The three lowest ¹S levels of O⁶⁺, with the repulsion screened at κ = 2

Two electrons move in continuous space around a fixed nucleus of charge 8. In atomic units,
H = p₁²/2 + p₂²/2 − 8/r₁ − 8/r₂ + exp(−2r₁₂)/r₁₂.
The ¹S sector has L = 0, even parity and symmetry in the positions of 1 and 2. Its continuum starts at E∞ = −32, the 1s energy of O⁷⁺. Enclose its lowest levels E₁ ≤ E₂ ≤ E₃, relative to the binding energies Bₖ = E∞ − Eₖ, taking the bound on E₄ from a homotopy.

Bounds and the final ranges are rounded outwards (lower ends down, upper ends up), but Ritz values along the path to the nearest. Gaps, shortfalls and margins come from the printed numbers, unless stated otherwise.

The start. Dropping exp(−2r₁₂)/r₁₂ leaves the hydrogenic H(0), whose lowest ¹S levels are at least −64.000 (1s²), −40.000 (1s2s), −35.556 (1s3s), −34.000 (1s4s), −33.280 (1s5s), −32.889 (1s6s) and −32.654 (1s7s).

The homotopy. H(t) = H(0) + t × exp(−2r₁₂)/r₁₂ increases with t, so a lower bound on a level holds for all later t. Each step picks a t at which level j is still under the known bound ρ on level j + 1, and bounds level j by Temple's inequality, Eⱼ ≥ ⟨H⟩ − σ²/(ρ − ⟨H⟩), for a function of 95 terms with variance σ². It starts from H(0)'s level 5 less a small allowance, and rounds each bound down:
t | known | ⟨H(t)⟩ | σ² | new
1 | E₅ ≥ −33.281 | −33.9200 | 5.77e-4 | E₄ ≥ −33.921
So the index falls from 5 to 4, and that level's Ritz value at t = 1 is −33.920.

The lowest Ritz values along the path, in the homotopy's space of 95 terms:
t | E₁ | E₂ | E₃ | E₄
0 | −64.000 | −40.000 | −35.556 | −34.000
0.25 | −63.148 | −39.807 | −35.504 | −33.980
0.5 | −62.312 | −39.622 | −35.455 | −33.959
0.75 | −61.494 | −39.444 | −35.406 | −33.940
1 | −60.692 | −39.273 | −35.358 | −33.920

Temple and Lehmann. Take the bound on E₄ as ρ = −33.921. No level lies between E₃ and ρ, so (H − E₃)(H + 33.921) ≥ 0. Any ψ with ⟨H⟩ < −33.921 and variance σ² then gives E₃ ≥ ⟨H⟩ − σ²/(−33.921 − ⟨H⟩). Temple's bound uses the third Rayleigh–Ritz function, and Lehmann's the function that maximizes the right-hand side, among
ψ = P(Ω) exp(−8r₁ − 3r₂) + P(Ω − 2) exp(−12r₁ − 12r₂) + (1 ↔ 2),
where each P(n) is any polynomial of degree n in r₁, r₂, r₁₂ (absent for n < 0). The table gives the Ritz upper bound, that function's variance, the two lower bounds, and the gap from Lehmann to Ritz.
Ω | terms | Ritz | σ² | Temple | Lehmann | gap/B₃ | seconds
1 | 4 | −6.1 | 1810 | – | – | – | 0.02
2 | 11 | −35.1 | 16.8 | −50 | −37.6 | 0.74 | 0.05
3 | 23 | −35.354 | 0.334 | −35.59 | −35.407 | 0.016 | 0.08
4 | 42 | −35.3583 | 0.0419 | −35.388 | −35.3647 | 0.0019 | 0.1
5 | 69 | −35.35848 | 0.00217 | −35.3600 | −35.35922 | 2.2e-4 | 0.3
6 | 106 | −35.358486 | 3.73e-4 | −35.35875 | −35.35860 | 3.4e-5 | 0.7
7 | 154 | −35.3584866 | 8.33e-5 | −35.358545 | −35.358514 | 8.2e-6 | 2
Up to Ω = 1 the Ritz value exceeds −33.921, so no lower bound is given. At Ω = 3, by the unrounded values, Lehmann gives up about 0.0024 in ⟨H⟩ to cut σ² from 0.334 to 0.0770. Interval arithmetic certifies −35.358514 ≤ E₃ ≤ −35.3584866, and the upper bound gives the scale B₃ ≈ 3.358.

A certificate of 10 terms:
ψ = (1 − 4.2r₂ − 0.097r₁² − 0.071r₂r₁₂ + 3.6r₂³) exp(−8r₁ − 3r₂) + (0.09 + 0.47r₁₂ − 2.9r₁r₂ + 6.1r₂r₁₂ − 1.6r₁₂²) exp(−12r₁ − 12r₂) + (1 ↔ 2)
has ⟨H⟩ ≈ −35.34689 and σ² ≈ 0.09569. Subtracting 0.09569/1.42589 gives E₃ ≥ −35.414, which is 0.017 B₃ short of the upper bound. Refitting without each term in turn, with unrounded coefficients, multiplies the shortfall by 51, 56, 1.1, 1.2, 75, 1.7, 2.1, 1.4, 2.0, 1.6.

What mattered for E₃. With the space at Ω = 6 restricted in one way at a time, the unrounded bounds lie this far from the unrounded Ritz value at Ω = 7, in units of B₃:
restriction | terms | Ritz above | Lehmann below
full space | 106 | 8.3e-8 | 3.4e-5
without exp(−12r₁ − 12r₂) | 84 | 9.3e-6 | 0.0020
no r₁₂ in P | 37 | 4.3e-4 | 0.010
even powers of r₁₂ in P | 64 | 7.4e-5 | 0.0094
P linear in r₁₂ | 64 | 1.8e-5 | 0.0038
P quadratic in r₁₂ | 83 | 8.7e-7 | 3.7e-4

Level 2. The lower bound on E₃, rounded down, now serves as ρ = −35.36, with
ψ = P(Ω) exp(−8r₁ − 5.9r₂) + P(Ω − 2) exp(−12r₁ − 12r₂) + (1 ↔ 2).
Ω | terms | Ritz | σ² | Temple | Lehmann | gap/B₂ | seconds
1 | 4 | −36.135 | 171 | −257 | −61 | 3.4 | 0.02
2 | 11 | −39.048 | 29.6 | −47.1 | −39.86 | 0.11 | 0.04
3 | 23 | −39.254 | 2.95 | −40.02 | −39.303 | 0.0067 | 0.08
4 | 42 | −39.2725 | 0.207 | −39.326 | −39.2755 | 4.1e-4 | 0.2
5 | 69 | −39.27335 | 0.0119 | −39.2764 | −39.27366 | 4.3e-5 | 0.4
6 | 106 | −39.2733886 | 6.71e-4 | −39.27357 | −39.273440 | 7.1e-6 | 0.9
7 | 154 | −39.2733898 | 1.16e-4 | −39.273420 | −39.273404 | 2.0e-6 | 2
At Ω = 2, by the unrounded values, Lehmann gives up about 0.17 in ⟨H⟩ to cut σ² from 29.6 to 3.43. So −39.273404 ≤ E₂ ≤ −39.2733898, and the upper bound gives the scale B₂ ≈ 7.273.

A certificate of 9 terms:
ψ = (r₁ + 0.094r₁₂ − 2.3r₂² − 2.3r₁r₂ − 0.3r₁r₁₂ + 2r₁r₂² − 4.5r₂⁴) exp(−8r₁ − 5.9r₂) + (0.26 + 1.2r₂) exp(−12r₁ − 12r₂) + (1 ↔ 2)
has ⟨H⟩ ≈ −39.255 and σ² ≈ 0.664. Subtracting 0.664/3.895 gives E₂ ≥ −39.43, which is 0.022 B₂ short of the upper bound. Refitted without each term in turn, the shortfall grows by factors of 7.6, 3.0, 10, 3.6, 1.6, 2.4, 16, 32, 4.3.

Uncertified moments of three trial functions for E₂, where a cusp is the mean logarithmic slope of ψ at contact:
function | Ritz, Ω = 2 | Lehmann, Ω = 2 | Ritz, Ω = 7
⟨r₁⟩ = ⟨r₂⟩ | 0.4511 | 0.4240 | 0.4987
⟨r₁₂⟩ | 0.7394 | 0.6882 | 0.8320
⟨1/r₁₂⟩ | 1.877 | 2.112 | 1.693
cusp in r₁ (Kato's value: −8) | −8.547 | −8.042 | −8.000
cusp in r₁₂ (Kato's value: 0.5) | 0.161 | 0.364 | 0.494

Level 1. The lower bound on E₂, rounded down, now serves as ρ = −39.3, with
ψ = P(Ω) exp(−8r₁ − 8r₂) + P(Ω − 2) exp(−18r₁ − 18r₂) + (1 ↔ 2).
Ω | terms | Ritz | σ² | Temple | Lehmann | gap/B₁ | seconds
0 | 1 | −60.55 | 16.6 | −61.34 | −61.34 | 0.028 | 0.01
1 | 3 | −60.682 | 3.01 | −60.83 | −60.756 | 0.0026 | 0.01
2 | 8 | −60.6913 | 0.4642 | −60.714 | −60.704 | 4.4e-4 | 0.03
3 | 16 | −60.6919 | 0.110 | −60.6971 | −60.6950 | 1.1e-4 | 0.06
5 | 47 | −60.692086 | 0.00338 | −60.69225 | −60.692186 | 3.5e-6 | 0.2
7 | 104 | −60.69208997 | 1.11e-4 | −60.6920952 | −60.6920929 | 1.0e-7 | 0.8
So −60.6920929 ≤ E₁ ≤ −60.69208997, and the upper bound gives the scale B₁ ≈ 28.69.

A certificate of 8 terms:
ψ = (1 + 0.4r₁₂ + 1.5r₂² − 0.63r₁r₂ + 1.2r₂r₁₂ − 0.86r₁₂² − 2.4r₂²r₁₂ + 0.67r₁₂³) exp(−8r₁ − 8r₂) + (1 ↔ 2)
has ⟨H⟩ ≈ −60.69073 and σ² ≈ 0.130. Subtracting 0.130/21.39073 gives E₁ ≥ −60.6969, which is 1.7e-4 B₁ short of the upper bound. Refitted without each term in turn, the shortfall grows by factors of 1600, 27, 6.1, 3.4, 2.9, 7.5, 1.9, 2.5.

Where the slack in E₁ is. By quadrature, each range of the larger distance holds these shares of the Ritz function's probability and variance:
max(r₁, r₂) | probability at Ω = 5 | σ² at Ω = 2 | σ² at Ω = 5
below 0.06 | 0.4% | 14.4% | 8.4%
0.06 to 0.1 | 3.5% | 24.0% | 5.8%
0.1 to 0.3 | 65.7% | 48.2% | 69.2%
0.3 to 0.7 | 30.1% | 12.5% | 14.3%
above 0.7 | 0.3% | 0.9% | 2.3%

What the starting level buys:
start at t = 0 | steps in t | E₄ ≥ | margin over E₃'s upper bound, in B₃
E₄ ≥ −34 | none | −34 | 0.40
E₅ ≥ −33.281 | 1 | −33.921 | 0.43
E₆ ≥ −32.889 | 1, 1 | −33.921 | 0.43
E₇ ≥ −32.654 | 1, 1, 1 | −33.921 | 0.43

What follows. One unit of energy is about 27.211 eV, and the approximate values come from the lower ends. The last 2 columns show how far each lower bound falls short of the best upper one, divided by that level's scale.
k | Bₖ | ≈ Bₖ in eV | H(0) | Lehmann
1 | 28.69208997 to 28.69209290 | 781 | 0.12 | 1.0e-7
2 | 7.2733898 to 7.2734040 | 198 | 0.10 | 2.0e-6
3 | 3.3584866 to 3.3585140 | 91.4 | 0.059 | 8.2e-6
The fourth ¹S level is bound by at most 2.0.